Sturm sequences for a spin-1 condensate of 15 atoms

Three boson modes hold 15 atoms with n₊ = n₋, and H = Un₀n₊ + δn₊ + g(a₊†a₋†a₀² + h.c.). Enclose the two lowest levels E₀ and E₁ for
  (a) U = 3, δ = −1, g = 3
  (b) U = 2, δ = 8, g = 3
  (c) U = 1, δ = −1, g = 1
  (d) U = 2, δ = 2, g = 1

Bounds are rounded outwards (lower ones down, upper ones up), and square roots are rounded up. Percentages come from the rounded numbers as printed, and are rounded up.

(a) In the states with n₊ = k, for k = 0 to 7, H is tridiagonal, and the squared element from k to k + 1 is cₖ = g²(k + 1)²(15 − 2k)(14 − 2k). The diagonal is d = (0, 38, 64, 78, 80, 70, 48, 14), and c = (1890, 5616, 8910, 10368, 9450, 6480, 2646). With √c ≤ (43.5, 75, 94.4, 101.9, 97.3, 80.5, 51.5), Gershgorin gives E₀ ≥ −119.2. Gaussian elimination writes H − E as a sum of squares, weighted by the pivots q₀ = d₀ − E and qₖ₊₁ = dₖ₊₁ − E − cₖ/qₖ. By Sylvester's law of inertia, as many are negative as there are levels below E. They are exact fractions, shown rounded:
E | pivots (rounded) | levels below E
−101 | 101.00, 120.29, 118.31, 103.69, 81.01, 54.35, 29.77, 26.11 | 0
−100 | 100.00, 119.10, 116.85, 101.75, 78.10, 49.00, 15.76, −53.94 | 1
−60 | 60.00, 66.50, 39.55, −87.29, 258.78, 93.48, 38.68, 5.60 | 1
−59 | 59.00, 64.97, 36.55, −106.74, 236.13, 88.98, 34.17, −4.43 | 2
So −101 < E₀ < −100 and −60 < E₁ < −59. E₁ − E₀ is 41 to within 2.5%.

(b) The diagonal is d = (0, 34, 60, 78, 88, 90, 84, 70), and c = (1890, 5616, 8910, 10368, 9450, 6480, 2646). With √c ≤ (43.5, 75, 94.4, 101.9, 97.3, 80.5, 51.5), Gershgorin gives E₀ ≥ −118.3.
E | pivots (rounded) | levels below E
−96 | 96.00, 110.31, 105.09, 89.22, 67.79, 46.59, 40.92, 101.34 | 0
−95 | 95.00, 109.11, 103.53, 86.94, 63.74, 36.74, 2.62, −844.85 | 1
−49 | 49.00, 44.43, −17.41, 638.92, 120.77, 60.75, 26.34, 18.54 | 1
−48 | 48.00, 42.63, −23.75, 501.10, 115.31, 56.05, 16.38, −43.52 | 2
So −96 < E₀ < −95 and −49 < E₁ < −48. E₁ − E₀ is 47 to within 2.2%.

(c) The diagonal is d = (0, 12, 20, 24, 24, 20, 12, 0), and c = (210, 624, 990, 1152, 1050, 720, 294). With √c ≤ (14.5, 25, 31.5, 34, 32.5, 26.9, 17.2), Gershgorin gives E₀ ≥ −42.5.
E | pivots (rounded) | levels below E
−36 | 36.00, 42.17, 41.20, 35.97, 27.97, 18.47, 9.01, 3.37 | 0
−35.9 | 35.90, 42.05, 41.06, 35.79, 27.71, 18.01, 7.92, −1.21 | 1
−22.2 | 22.20, 24.74, 16.98, −12.11, 141.33, 34.77, 13.49, 0.41 | 1
−22.1 | 22.10, 24.60, 16.73, −13.07, 134.25, 34.28, 13.10, −0.35 | 2
So −36 < E₀ < −35.9 and −22.2 < E₁ < −22.1. E₁ − E₀ is 13.8 to within 0.8%.

(d) The diagonal is d = (0, 28, 48, 60, 64, 60, 48, 28), and c = (210, 624, 990, 1152, 1050, 720, 294). With √c ≤ (14.5, 25, 31.5, 34, 32.5, 26.9, 17.2), Gershgorin gives E₀ ≥ −14.5.
E | pivots (rounded) | levels below E
−9.9 | 9.90, 16.69, 20.51, 21.63, 20.63, 19.00, 20.01, 23.20 | 0
−9.8 | 9.80, 16.37, 19.68, 19.51, 14.75, −1.41, 569.25, 37.28 | 1
1.9 | −1.90, 136.63, 41.53, 34.26, 28.48, 21.23, 12.19, 1.97 | 1
2 | −2.00, 131.00, 41.24, 33.99, 28.11, 20.65, 11.13, −0.42 | 2
So −9.9 < E₀ < −9.8 and 1.9 < E₁ < 2. E₁ − E₀ is 11.8 to within 0.9%.